Closed-form bounds for a C₁₄H₁₄ non-Kekulé diradical with one hexagon in the Hubbard model

The molecule is C₁₄H₁₄, with the SMILES [CH2]C(=C)C=C1C([CH2])=CC(=C)C=C1C=C. Its 14 carbons, numbered in that order, have one π orbital each, and the 14 bonds are 1–2–3, 4–5–6–7, 8–9–10, 11–12–13–14, 2–4, 5–12, 6–8 and 9–11. The Hamiltonian is H = −t Σ hᵢⱼ + U Σ nᵢ↑nᵢ↓, where hᵢⱼ = Σσ (c†ᵢσ cⱼσ + h.c.) hops along a bond. Here t = 1 and U = 6, so energies are in units of t.

We bracket E₀, the lowest energy of this finite lattice model with 14 π electrons, from the bond graph and its spectrum. Working figures are rounded, while bounds come from interval arithmetic.

Bounds are rounded outwards (lower ones down, upper ones up), and working figures to the nearest. Gaps and percentages come from the printed bounds.

The graph is bipartite, with the seven atoms 1, 3, 4, 6, 9, 12 and 14 on one sublattice and seven on the other, so by Lieb's theorem the ground state has spin 0. Its adjacency matrix A has two zero eigenvalues, and the others are ±x, where y = x² solves y⁶ − 14y⁵ + 72y⁴ − 170y³ + 183y² − 73y + 6 = 0. So x = 2.3582, 1.8144, 1.5546, 1.4142, 0.7881 and 0.3304. Dropping the repulsion gives E₀ ≥ −2Σx ≥ −16.520.

At half filling the repulsion equals 3Σ(nᵢ − 1)². Give each atom all of its repulsion and half of each hop. Its d neighbours act as one orbital with hopping √d/2, so that star's lowest energy is 1.5 − √(2.25 + d). With five of degree 1, four of degree 2 and five of degree 3, E₀ ≥ −5×0.3028 − 4×0.5616 − 5×0.7913 = −7.7169.

Langer and Mattis's bound splits H − 21 by spin, into two copies of Tσ + 1.5Σsᵢ(nᵢσ − ½), where Tσ is one spin's hopping and sᵢ = 2nᵢ,−σ − 1 = ±1 is conserved. With s the diagonal matrix of those signs, each is at least −½tr√(A² + 2.25 − 1.5(As + sA)). Changing sign on one sublattice reverses only the last term, so by concavity it can be dropped:
E₀ ≥ 21 − tr√(A² + 2.25) ≈ 21 − 2(2.7948 + 2.3542 + 2.1603 + 2.0615 + 1.6944 + 1.5360) − 2×1.5 = −7.2024, and the certified bound is E₀ ≥ −7.203.

For upper bounds, let the two spins fill the negative levels of −A with opposite staggered potentials ±Δ. At Δ = 2.7, with ω = √(x² + Δ²), each eigenvalue ±x contributes −x²/ω to the hopping energy and Δ/ω to the total staggered moment.

x | eigenvalues | ω | x²/ω | Δ/ω
2.3582 | 2 | 3.585 | 1.551 | 0.753
1.8144 | 2 | 3.253 | 1.012 | 0.830
1.5546 | 2 | 3.116 | 0.776 | 0.866
1.4142 | 2 | 3.048 | 0.656 | 0.886
0.7881 | 2 | 2.813 | 0.221 | 0.960
0.3304 | 2 | 2.720 | 0.040 | 0.993
0.0000 | 2 | 2.700 | 0.000 | 1.000

The hopping energy is −8.512, and the moment per atom is m = 0.8983. Each atom's double occupancy is (1 − mᵢ²)/4, and uneven moments only lower the total, so this spin-density wave's repulsion is at most 21(1 − m²) ≈ 4.054, and E₀ ≤ −4.458. A self-consistent unrestricted determinant reaches −4.495, with |n↑ − n↓| = 0.95 (1, 3, 7, 10), 0.94 (14), 0.90 (4), 0.89 (8, 11, 13), 0.85 (5) and 0.84 (2, 6, 9, 12) on the atoms in brackets.

A product of singlets puts the six-electron ground state on the hexagon {5, 6, 8, 9, 11, 12} (at most −2.6485) and the two-electron one on 2–4 and 13–14 (3 − √13 = −0.6056 each), and leaves one electron on each of atoms 1, 3, 7 and 10. The other six bonds average to zero, so E₀ ≤ −3.859.

With the unrestricted determinant, −7.203 ≤ E₀ ≤ −4.495, a gap of 60% of that state's binding energy from separate atoms. Redoing the closed-form constructions at other U gives:

U | E₀ ≥ | ≤ spin-density wave | ≤ product of singlets | gap to the best of these
0.5 | −15.122 | −14.816 | −10.806 | 2.1%
1 | −13.910 | −13.149 | −9.724 | 5.8%
2 | −11.917 | −10.166 | −7.881 | 17%
4 | −9.081 | −6.345 | −5.325 | 43%
8 | −5.904 | −3.409 | −2.992 | 73%
16 | −3.321 | −1.738 | −1.552 | 91%